Enclosing the natural occupation numbers of CBr₂

CBr₂ lies in the yz plane, with z pointing from C along the bisector of its two equal bonds. It has C–Br = 1.90 Å and ∠BrCBr = 111°. Ĥ is the Coulomb Hamiltonian of 16 electrons (60 more are frozen) in 11 orbitals: 11b₂² 13a₁² 12b₂² 14a₁² 5b₁² 5a₂² 13b₂² 15a₁² of Hartree–Fock (RHF) in cc-pVDZ, and the 3 virtual combinations closest to the STO-3G space. Its rounded integrals define a finite-basis problem, not the continuum one. Energies are in mEh, with totals counted from E(RHF) = −5182.520 Eh. The Fock levels are 11b₂ −1038 (92% on Br), 13a₁ −779 (55% on Br), 12b₂ −559 (69% on Br), 14a₁ −527 (69% on Br), 5b₁ −495 (85% on Br), 5a₂ −437 (100% on Br), 13b₂ −422 (99% on Br), 15a₁ −382 (55% on Br), 6b₁ 93 (86% on C), 16a₁ 217 (52% on C) and 14b₂ 291 (61% on C). Percentages are uncertified weights of orbitals on sets of like atoms and, below, of vectors in excitations i → a of the RHF determinant (only the largest are listed).

ψ is the lowest of 2351 ¹A₁ states (in C₂v), and n₁ ≥ … ≥ n₁₁ are the eigenvalues of its spin-summed one-electron density matrix. Given sharp floors L under its energy and β under the next level, bound them from the energies E and occupations of trial states φ: configuration interaction truncated by excitation rank. Bounds are rounded outwards. Widths are taken from the printed bounds; other table entries, intermediate steps and diagnostics use unrounded values.

As an exception, sums of occupations come from their rounded bounds. The margin (±) from Weyl's inequality is rounded up.

The second ¹A₁ level (46% 5b₁ → 6b₁), rounded down, is β = 184. A verified Cholesky factorization of Ĥ − β plus a rank-one term proves that only ψ lies below it (this step needs the whole matrix, and is not timed below). A converged Temple bound gives L ≈ −73.81042. By Eckart, the angle between φ and ψ has sin²θ ≤ (E − L)/(β − L). Half of any orbital's occupation is a probability, sin²α, and no measurement separates two states by more than their angle, so α moves by at most θ. By min–max this holds for each n_k.

CISD lies 5.6206 above L, so θ ≤ arcsin √(5.6206/257.810) ≈ 0.1482. Its n₉ = 0.0531 has α = 0.1636, so ψ's lies between 2 sin²(0.1636 − θ) and 2 sin²(0.1636 + θ), in [0.0004, 0.1883]. Its n₈ = 1.9505 has α = 1.4129, so ψ's lies between 2 sin²(1.4129 − θ) and 2 sin²(1.4129 + θ), in [1.818, 2]. Weyl's inequality with the trace distance gives only n₉ = 0.0531 ± 0.296, which does not even prove it positive. The last column divides by the uncertified true n₉ = 0.0687.
φ | dimension | ms to find φ | E − L | θ ≤ | true θ (uncertified) | n₈ of φ | of ψ | n₉ of φ | of ψ | width/n₉
RHF | 1 | <0.1 | 73.8 | 0.565 | 0.29 | 2 | [1.427, 2] | 0 | [0, 0.573] | 8.3
CISD | 94 | 0.4 | 5.62 | 0.149 | 0.064 | 1.9505 | [1.818, 2] | 0.0531 | [0.0004, 0.1883] | 2.7
CISDT | 445 | 7 | 2.37 | 0.0961 | 0.037 | 1.9480 | [1.869, 1.992] | 0.0619 | [0.013, 0.146] | 1.9
CISDTQ | 1269 | 140 | 0.198 | 0.0278 | 0.0088 | 1.9414 | [1.921, 1.959] | 0.0680 | [0.049, 0.090] | 0.60
CISDTQ5 | 2031 | 560 | 0.00838 | 0.00571 | 0.0016 | 1.9410 | [1.9371, 1.9449] | 0.0686 | [0.0645, 0.0729] | 0.12

With CISDTQ5's θ ≤ 0.00571:
occupation | φ's natural orbital | in φ | α | in ψ
n₁ | 95% 11b₂ | 1.9995 | 1.5547 | [1.99904, 1.99979]
n₂ | 70% 14a₁ | 1.9986 | 1.5444 | [1.9979, 1.9992]
n₃ | 93% 13b₂ | 1.9985 | 1.5438 | [1.9978, 1.9991]
n₄ | 100% 5a₂ | 1.9905 | 1.5018 | [1.9888, 1.9921]
n₅ | 95% 13a₁ | 1.9806 | 1.4720 | [1.9782, 1.9828]
n₆ | 100% 5b₁ | 1.9750 | 1.4587 | [1.9723, 1.9775]
n₇ | 89% 12b₂ | 1.9634 | 1.4352 | [1.9603, 1.9665]
n₈ | 72% 15a₁ | 1.9410 | 1.3982 | [1.9371, 1.9449]
n₉ | 100% 6b₁ | 0.0686 | 0.1863 | [0.0645, 0.0729]
n₁₀ | 100% 14b₂ | 0.0433 | 0.1477 | [0.0400, 0.0468]
n₁₁ | 100% 16a₁ | 0.0410 | 0.1436 | [0.0377, 0.0443]

The weak occupations, from n₉ on, add up to [0.142, 0.164], while 16 less the others gives [0.138, 0.169]. Between 0.02 and 1.98, a common rule for choosing active orbitals, lie n₆ to n₁₁, and n₅ remains undecided. Lowering L by 0.1 would widen n₉ to [0.054, 0.085], by 1 to [0.030, 0.122] and by 10 to [0, 0.277].

Varying ∠BrCBr, with new orbitals, CISDTQ5 gives:
∠BrCBr | E − L | β − L | θ ≤ | n₈ of φ | of ψ | n₉ of φ | of ψ
90° | 0.00899 | 272 | 0.00575 | 1.9438 (15a₁) | [1.9399, 1.9476] | 0.0645 (6b₁) | [0.0604, 0.0687]
111° | 0.00838 | 258 | 0.00571 | 1.9410 (15a₁) | [1.9371, 1.9449] | 0.0686 (6b₁) | [0.0645, 0.0729]
120° | 0.00869 | 241 | 0.00602 | 1.9386 (15a₁) | [1.9344, 1.9428] | 0.0713 (6b₁) | [0.0669, 0.0759]
140° | 0.0105 | 176 | 0.00773 | 1.9293 (15a₁) | [1.923, 1.935] | 0.0808 (6b₁) | [0.074, 0.087]
160° | 0.0142 | 95 | 0.0123 | 1.9119 (15a₁) | [1.901, 1.922] | 0.0957 (6b₁) | [0.085, 0.107]